The head of the 2 ← 0 band of ¹²¹Sb³⁷Cl

For the ³Σ⁻ state of ¹²¹Sb³⁷Cl, with electron spin ignored, let ρ = r/(2.358 Å) > 0 be the scaled bond length and z = 1 − 1/ρ. At rotational quantum number J, in cm⁻¹,

H_J = 0.1071(−d²/dρ² + J(J + 1)/ρ²) + V, V = 308700z² − 424000z³ − 250000z⁴ − 910000z⁵ + 22000000z⁶.

The constant B = 0.1071 belongs to the reduced mass 28.31 u. V was fitted to CCSD(T)/def2-TZVPP energies from 2.15 to 2.68 Å (rms error 1 cm⁻¹ about its unrounded minimum) and made to keep a single well outside that range; the rounded numbers define H_J.

Its eigenvalues are E(v, J), v = 0, 1, …. The R branch has lines R(J) = E(2, J + 1) − E(0, J). Find a J at which they stop rising and turn back, and prove it. All claims are about this model, not about experiment.

Bounds, including derived ones, are rounded outwards (lower ones down, upper ones up). Widths come from the rounded bounds, not all of which are printed.

An uncertified grid solution has rotational constants B₀ = 0.1068746 and B₂ = 0.1059672. With m = J + 1 the lines are then near 719.82 + 0.2128418m − 0.0009074m², highest at J ≈ 116.3. The centrifugal term −4Dm³, with D = 0.1071²/308700 = 3.72×10⁻⁸, moves this to 113.1, and the grid's own lines peak at J = 112. A proof needs opposite signs for

R(112) − R(111) = E(2, 113) − E(2, 112) − E(0, 112) + E(0, 111),
R(113) − R(112) = E(2, 114) − E(2, 113) − E(0, 113) + E(0, 112).

Upper bounds alone decide neither. Sharp lower bounds up to v = 2 need a rough one on v = 3. Sturm's theorem gives V ≥ 242000(z − 0.0004)² − 1 on z < 1. This Kratzer potential has the exact levels 242000·0.9996²·(1 − g/n²) − 1, with g = 242000/0.1071 = 2259570.49 and n = v + ½ + √(g + (J + ½)²). Hence E(3, 111) ≥ 2435 (n = 1510.816405), E(3, 112) ≥ 2458.6 (n = 1510.890707), E(3, 113) ≥ 2482.3 (n = 1510.965670) and E(3, 114) ≥ 2506.3 (n = 1511.041291).

At J = 113, the 3 functions ρ^(1673.6 + k) exp(−1660ρ), k = 0, 1, 2, have Ritz values θ = 1552.103, 1907.482, 2260.435, rounded up. The residuals (H − θᵢ)φᵢ of the Ritz vectors have the Gram matrix

G ≈ [29.481, −10.288, 5.0582; −10.288, 116.66, −34.318; 5.0582, −34.318, 286.41].

The distances to 2482.3 are d = 930.20, 574.82, 221.87. Lehmann's lower bounds are the eigenvalues of the matrix form of Temple's formula,

θᵢδᵢⱼ − Gᵢⱼ/√(dᵢdⱼ) ≈ [1552.071, 0.014, −0.011; 0.014, 1907.279, 0.096; −0.011, 0.096, 2259.143],

namely E(0, 113) ≥ 1552.070, E(1, 113) ≥ 1907.278 and E(2, 113) ≥ 2259.143.

The table's first two rows take their upper bounds from ρ^1673.6 to ρ^1675.6, times exp(−1660ρ), and each later row adds one power at either end. Widths of enclosures are relative to 2B = 0.2142, the spacing of lines near the band's origin. Bounds that are not printed are kept to 7 decimals. Lehmann's times leave out optimizing the Kratzer potential and the exponents.

lower bounds | width of E(0, 113) | width of E(2, 113) | R(112) − R(111) | R(113) − R(112) | time
Kratzer | 10700% | 44400% | [−118, 119] | [−118, 119] | 200 ms
Lehmann, 3 functions | 15% | 603% | [−1.4, 1.4] | [−1.4, 1.4] | 20 ms
Lehmann, 5 functions | 0.0065% | 586% | [−1.3, 1.3] | [−1.3, 1.3] | 20 ms
Lehmann, 7 functions | 0.00019% | 0.64% | [0.0001, 0.0030] | [−0.0018, 0.0010] | 30 ms
Lehmann, 9 functions | 4.7×10⁻⁵% | 0.0099% | [0.001528, 0.001569] | [−0.000432, −0.000385] | 30 ms
Lehmann, 11 functions | 4.7×10⁻⁵% | 0.00037% | [0.0015486, 0.0015504] | [−0.0004081, −0.0004063] | 40 ms

Both signs are first decided with 9 functions. The last row gives

J | E(0, J) | E(2, J + 1) | R(J)
111 | [1504.4068687, 1504.4068688] | [2236.4346550, 2236.4346558] | [732.0277862, 732.0277871]
112 | [1528.1370146, 1528.1370147] | [2260.1663504, 2260.1663512] | [732.0293357, 732.0293366]
113 | [1552.0752300, 1552.0752301] | [2284.1041586, 2284.1041594] | [732.0289285, 732.0289294]

So the R branch of ¹²¹Sb³⁷Cl turns back at J = 112, about 12.2 cm⁻¹ above the band's origin. The rigid estimate 116.3 is 4 lines too late, and the corrected one, 113.1, is 1 line too late.

Gaps and ratios use the printed bounds unless stated. Intermediate decimals and uncertified values are each rounded from full precision.